Quantum Max Cut on a triangulated polyhedron with 10 vertices, with weights

On 10 qubits, hᵢⱼ = (1 − SWAPᵢⱼ)/2 projects on a singlet. Bound the top eigenvalue λ of Σ w hᵢⱼ over the 24 edges:
w = 3 on 1–2, 1–5, 1–8
w = 2 on 2–3, 2–4, 2–5, 2–8, 2–9, 2–10, 3–5, 4–5, 4–7, 4–10, 5–6, 5–7, 5–8, 6–8, 7–8, 7–10, 8–9, 8–10
w = 1 on 3–4, 6–7, 9–10

Bounds are rounded outwards (lower ones down, upper ones up). Percentages come from the printed bounds, and the share of λ that the matching achieves is rounded down.

Any state's score bounds λ from below. A maximum cut, {1,3,6,7,9,10} | {2,4,5,8}, misses 2–4, 2–5, 2–8, 4–5, 5–8, 6–7, 7–10, 9–10, and scores 34/2 as a product state. Singlets on the matching 1–8, 2–9, 3–4, 5–6, 7–10 leave 1/4 on the other edges, and score 10 + 38/4 = 19.5.

From above, a star of d edges has Σh ≤ (d+1)/2, so the positive parts of 2⟨h⟩ − 1 form a fractional matching. Its dual, yᵢ + yⱼ ≥ w with y = 2 on {2,5,8} and 1 on {1,4,7,10} (0 elsewhere), gives λ ≤ (48 + 10)/2 = 29.

Squares of Hermitian operators are nonnegative, and expand by h² = h and {hᵢⱼ, hᵢₖ} = (hᵢⱼ + hᵢₖ − hⱼₖ)/2. Images are under the 6 symmetries generated by (3 9)(4 10)(5 8) and (2 5)(6 9)(7 10).
  (5 − 3(h₁,₂ + h₁,₅ + h₁,₈))² = 25 − 12(h₁,₂ + h₁,₅ + h₁,₈) − 4.5(h₂,₅ + h₂,₈ + h₅,₈), weight 17
  (8 − 2h₁,₂ − 3(h₂,₃ + h₂,₄ + h₂,₉ + h₂,₁₀) − (h₂,₅ + h₂,₈))² ≤ 64 − 14h₁,₂ − 19.5(h₂,₃ + h₂,₄ + h₂,₉ + h₂,₁₀) − 7.5(h₂,₅ + h₂,₈) − (h₁,₅ + h₁,₈) − 4.5(h₃,₄ + h₄,₁₀ + h₉,₁₀) − 1.5(h₃,₅ + h₄,₅ + h₈,₉ + h₈,₁₀) − 0.5h₅,₈ (non-edges dropped), weight 12, 3 images
  (3 − 2(h₂,₃ + h₂,₄ + h₃,₄))² = 9 − 6(h₂,₃ + h₂,₄ + h₃,₄), weight 2, 6 images
  (3 − 2(h₄,₇ + h₄,₁₀ + h₇,₁₀))² = 9 − 6(h₄,₇ + h₄,₁₀ + h₇,₁₀), weight 35
The weighted sum is ≥ 0, with constant 17×25 + 3×12×64 + 6×2×9 + 35×9 = 3152. Dropping non-edges, each coefficient of −h should reach 132w:
  1–2, 1–5, 1–8: 17×12 + 12×14 + 2×12×1 = 396
  2–3, 2–9, 3–5, 5–6, 6–8, 8–9: 12×19.5 + 12×1.5 + 2×6 = 264
  2–4, 2–10, 4–5, 5–7, 7–8, 8–10: 12×19.5 + 12×1.5 + 2×6 = 264
  2–5, 2–8, 5–8: 17×4.5 + 2×12×7.5 + 12×0.5 = 262.5, short by 1.5 each
  3–4, 6–7, 9–10: 2×12×4.5 + 2×2×6 = 132
  4–7, 4–10, 7–10: 12×4.5 + 35×6 = 264
Since h ≤ 1, λ ≤ (3152 + 4.5)/132 < 23.9129.

Diagonalization certifies 21.71401 ≤ λ ≤ 21.71402. Measured from the lower end, the stars are 34% off and these squares 10%. At level k of a hierarchy, a semidefinite program finds the best sum of squares of degree-k polynomials in Paulis or swaps:
  Pauli level 1 (12 moments): λ ≤ 28.3012, 30% off
  swap level 1 (132 moments): λ ≤ 22.1630, 2.1% off
  Pauli level 2 (132 moments): λ ≤ 22.0050, 1.3% off
  swap level 1 plus products of two edges (668 moments, 2 s): λ ≤ 21.71406, <0.001% off

Uncertified ⟨h⟩ at swap level 1 (in brackets, one of several top eigenstates, symmetrized), for one edge of each symmetry class: 0.60 (0.60) on 1–2, 0.57 (0.60) on 2–3, 0.45 (0.41) on 2–4, 0.13 (0.10) on 2–5, 0.24 (0.21) on 3–4, 0.50 (0.49) on 4–7.

Total spin 5 scores 0. For each lower total spin S, the top eigenvalue, and its bound from swap level 1 with ⟨hS²⟩ = S(S+1)⟨h⟩ imposed:
  S = 4, irrep [9,1], dimension 10 − 1 = 9: x/2 ≈ 8.908, where x³ − 33x² + 318x − 846 = 0; bound 8.932
  S = 3, irrep [8,2], dimension 45 − 10 = 35: 15.673; bound 15.812
  S = 2, irrep [7,3], dimension 120 − 45 = 75: 20.297; bound 20.448
  S = 1, irrep [6,4], dimension 210 − 120 = 90: 21.714; bound 22.143
  S = 0, irrep [5,5], dimension 252 − 210 = 42: x/2 ≈ 20.945, where x⁴ − 129x³ + 6153x² − 128625x + 994220 = 0; bound 21.398
Only S = 1 has a bound reaching λ.

By the printed squares alone, the matching achieves 19.5/23.9129 ≥ 81.5% of λ.